Moment hierarchy for the spin-1/2 XY model in a field on a partly diamond-decorated martini lattice, J = (1, 1, 0.3), h = 1.2

Spins 1/2 with Pauli matrices X, Y, Z sit on the infinite martini lattice with each bond of one kind replaced by a bonded pair of sites, each joined to both its ends. Its 2D cell has ten sites (A1 to A3, B1 to B6, C), and C(0,−1) is C shifted by (0,−1) cells. Each cell's 18 bonds form three symmetry classes:
class 1, J₁ = 1: A1–B1, A1–B2, A1–B4, A1–B6, A2–B1, A2–B3, A2–B5, A2–B6, A3–B2, A3–B3, A3–B4, A3–B5 (making 9-site groups)
class 2, J₂ = 1: B1–B6, B2–B4, B3–B5 (making dimers)
class 3, J₃ = 0.3: A1–C(0,−1), A2–C, A3–C(−1,0) (original bonds, making three-arm stars)
H = Σ J (XᵢXⱼ + YᵢYⱼ) − h Σ Zᵢ counts each bond once, with h = 1.2. Bound the ground-state energy per site, e.

Bounds and proved ranges are rounded outwards (lower ends down, upper ends up). Gaps and percentages come from the printed numbers.

Let t₁, t₂, t₃ be the means of ⟨XX + YY⟩ over each class and m(A), m(B), m(C) those of ⟨Z⟩ over each letter's sites. Then e = 1.2 t₁ + 0.3 t₂ + 0.09 t₃ − 0.36 m(A) − 0.72 m(B) − 0.12 m(C). Averaged over spin rotations about z, a bond has ⟨XX⟩ = ⟨YY⟩ = t/2. Squares give a first bound. Products are symmetrized, so that anticommuting strings cancel, and a string outside H is bounded by ±1.
Call A1 site 0 and B1, B2, B4, B6, C(0,−1) sites 1 to 5, with T₁ = X₀X₁+X₀X₂+X₀X₃+X₀X₄+Y₀Y₁+Y₀Y₂+Y₀Y₃+Y₀Y₄, T₂ = X₀X₅+Y₀Y₅ and T₃ = Z₀. For V = −2.06 − 0.32 T₁ + T₃,
  0 ≤ V² = 4.2436 + 1.3184 T₁ − 4.12 T₃ + 0.1024 T₁² − 0.64 T₁T₃ + T₃².
On average T₁ = 4t₁, T₃ = m(A), T₁² ≤ 32 + 4t₂, T₁T₃ = 0 and T₃² = 1, so 5.2736 t₁ + 0.4096 t₂ − 4.12 m(A) ≥ −8.5204.
Call B1 site 0 and A1, A2, B6 sites 1 to 3, with T₁ = X₀X₁+X₀X₂+Y₀Y₁+Y₀Y₂, T₂ = X₀X₃+Y₀Y₃ and T₃ = Z₀. For V = −1.7 − 0.42 T₁ − 0.37 T₂ + T₃,
  0 ≤ V² = 2.89 + 1.428 T₁ + 1.258 T₂ − 3.4 T₃ + 0.1764 T₁² + 0.3108 T₁T₂ − 0.84 T₁T₃ + 0.1369 T₂² − 0.74 T₂T₃ + T₃².
On average T₁ = 2t₁, T₂ = t₂, T₃ = m(B), T₁² ≤ 12, T₁T₂ = 2t₁, T₁T₃ = 0, T₂² ≤ 4, T₂T₃ = 0 and T₃² = 1, so 3.4776 t₁ + 1.258 t₂ − 3.4 m(B) ≥ −6.5544.
Call C site 0 and A2, A1(0,1), A3(1,0) sites 1 to 3, with T₁ = X₀X₁+X₀X₂+X₀X₃+Y₀Y₁+Y₀Y₂+Y₀Y₃ and T₂ = Z₀. For V = −1.57 − 0.25 T₁ + T₂,
  0 ≤ V² = 2.4649 + 0.785 T₁ − 3.14 T₂ + 0.0625 T₁² − 0.5 T₁T₂ + T₂².
On average T₁ = 3t₃, T₂ = m(C), T₁² ≤ 24, T₁T₂ = 0 and T₂² = 1, so 2.355 t₃ − 3.14 m(C) ≥ −4.9649.
Multiplying by 0.08738, 18/85 and 0.03822 and adding gives e ≥ −2.32227 + R, with the remainder R = 0.00276 t₁ − 0.0022 t₂ − 0.000009 t₃ + 0.000006 m(A) + 0.00002 m(C) (rounded away from zero). Since t₁ ≥ −2, t₂ ≤ 2, t₃ ≤ 2, m(A) ≥ −1 and m(C) ≥ −1, R ≥ −0.00997. So e ≥ −2.3323.

Any state bounds e from above. These repeat a unit along the given cell vectors, perhaps with commuting or disjoint gates on top, so that interval arithmetic can evaluate them on the infinite lattice.
optimized unit | repeated by | e ≤
ten unentangled spins | (1,0) (0,1) | −1.4270
ten spins with 18 commuting gates exp(−iθSᶻSᶻ), one a bond, in local axes | (1,0) (0,1) | −1.5125
one 11-site and one 9-site cluster | (1,0) (1,−2) | −1.5637
one 10-site cluster joined by one 4-site gate | (1,0) (0,1) | −1.5682

The matrix ⟨P†Q⟩ over any list of operators is positive semidefinite in every state. A ground state averaged over symmetries keeps its energy, so entries can be equated under translations and 12 point operations, and many vanish or coincide by spin symmetries and time reversal. Optimizing over the remaining entries, or moments, is a semidefinite program, whose dual certificate is verified in interval arithmetic. Lists are centred on A1, B1 and C, with 1 included, and reach is the sum of an operator's sites' distances from the centre, in bonds. For example, with A1, B1, C(0,−1), B2 as sites 0 to 3, the matrix's real part includes
P \ Q | X₀ | X₁ | X₂ | iZ₀Y₂ | iZ₀Y₃
X₀ | 1 | (1/2)t₁ | (1/2)t₃ | (1/2)t₃ | (1/2)t₁
X₁ | (1/2)t₁ | 1 | ⟨X₁X₂⟩ | 0 | 0
X₂ | (1/2)t₃ | ⟨X₁X₂⟩ | 1 | −⟨Z₀Z₂⟩ | 0
iZ₀Y₂ | (1/2)t₃ | 0 | −⟨Z₀Z₂⟩ | 1 | ⟨X₁X₂⟩
iZ₀Y₃ | (1/2)t₁ | 0 | 0 | ⟨X₁X₂⟩ | 1

rung | operators added (how many at each centre) | moments | e ≥ | relative gap to −1.5682 | seconds
1 | X, Y, Z to reach 1 (18+12+12); H's own bond strings to reach 1 (10+6+6) | 27 | −1.7337 | 11% | <0.1
2 | X, Y, Z to reach 3 (66+45+66); H's own bond strings to reach 4 (26+26+42) | 217 | −1.7323 | 10% | 0.2
3 | other Pauli strings on bonds to reach 2 (49+35+21) | 367 | −1.6188 | 3.2% | 0.4
4 | products of spins two steps apart to reach 3 (108+117+135) | 835 | −1.5928 | 1.6% | 2
5 | three-spin products to reach 2 (270+81+81) | 1345 | −1.5879 | 1.3% | 6
6 | H's own bond strings to reach 6 (64+42+66); other Pauli strings on bonds to reach 4 (91+91+147); three-spin products to reach 4 (486+432+405) | 4406 | −1.5812 | 0.83% | 54
Three-spin products live on connected triples.

Starting from rung 5's −1.5879, each group of operators is either dropped or extended by one shell, and the extensions' gains were used to choose rung 6:
operators | e ≥ if dropped | next reach (how many) | moments | e ≥ if extended
X, Y, Z | −1.5959 | 4 (90+96+102) | 2125 | −1.5873
H's own bond strings | −1.5889 | 5 (54+42+66) | 1857 | −1.5852
other Pauli strings on bonds | −1.5890 | 3 (91+77+105) | 1717 | −1.5862
products of spins two steps apart | −1.5964 | not run | – | –
three-spin products | −1.5928 | 3 (432+270+405) | 2472 | −1.5841
Dropping products of spins two steps apart costs most, 0.0085 or 43% of that rung's gap. Of the extensions that were run, that of three-spin products gains most, 0.0038 or 19% of that rung's gap. Adding other Pauli strings on bonds gained 0.1135 at first, but only 0.0011 of that is lost by dropping them now.

Rung 6 raises the −2.3323 worked out above to −1.5812, with a separate certificate that isn't printed. So −1.5812 ≤ e ≤ −1.5682, which is 0.1412 to 0.1542 below the unentangled state's −1.4270. Diagonalizing 10 sites with periods (1,0) (0,1) gives an uncertified −1.5804. Minimizing and maximizing a mean under rung 5 and e ≤ −1.5682 bounds it too.
symmetry-averaged mean | rung 6, uncertified | best trial state | proved range
t₁ | −0.918 | −0.885 | −1.043 to −0.786
t₂ | 0.578 | 0.556 | 0.421 to 0.751
t₃ | −0.533 | −0.386 | not run
m(A) | 0.130 | 0.164 | not run
m(B) | 0.634 | 0.656 | not run
m(C) | 0.844 | 0.889 | ≥ 0.490
XX on A1–A2 (2 steps) | 0.477 | not run | 0.363 to 0.558
XX on A1–A2(0,−1) (2 steps) | 0.323 | not run | −0.232 to 0.501
XX on A1–B3 (3 steps) | −0.359 | not run | −0.438 to −0.248
XX on A1–C (3 steps) | −0.228 | not run | not run
XX on A1–A2(−1,0) (4 steps) | 0.335 | not run | not run

At other values of h, rung 5 and a state with commuting gates, its repeating unit and angles chosen afresh for each row, give these bounds, beside some of the rung's uncertified means:
h | e ≥ | e ≤ | relative gap | m(A) | m(B) | m(C) | XX on A1–A2
0.45 | −1.2790 | −1.2091 | 5.8% | −0.002 | 0.42 | 0.62 | 0.43
0.7 | −1.3692 | −1.2871 | 6.4% | 0.001 | 0.52 | 0.79 | 0.43
0.95 | −1.4722 | −1.3894 | 6.0% | 0.03 | 0.57 | 0.82 | 0.44
1.45 | −1.7216 | −1.6555 | 4.0% | 0.21 | 0.70 | 0.90 | 0.50
1.7 | −1.8724 | −1.8190 | 2.9% | 0.31 | 0.75 | 0.91 | 0.49
2.2 | −2.2405 | −2.2135 | 1.2% | 0.62 | 0.87 | 0.97 | 0.38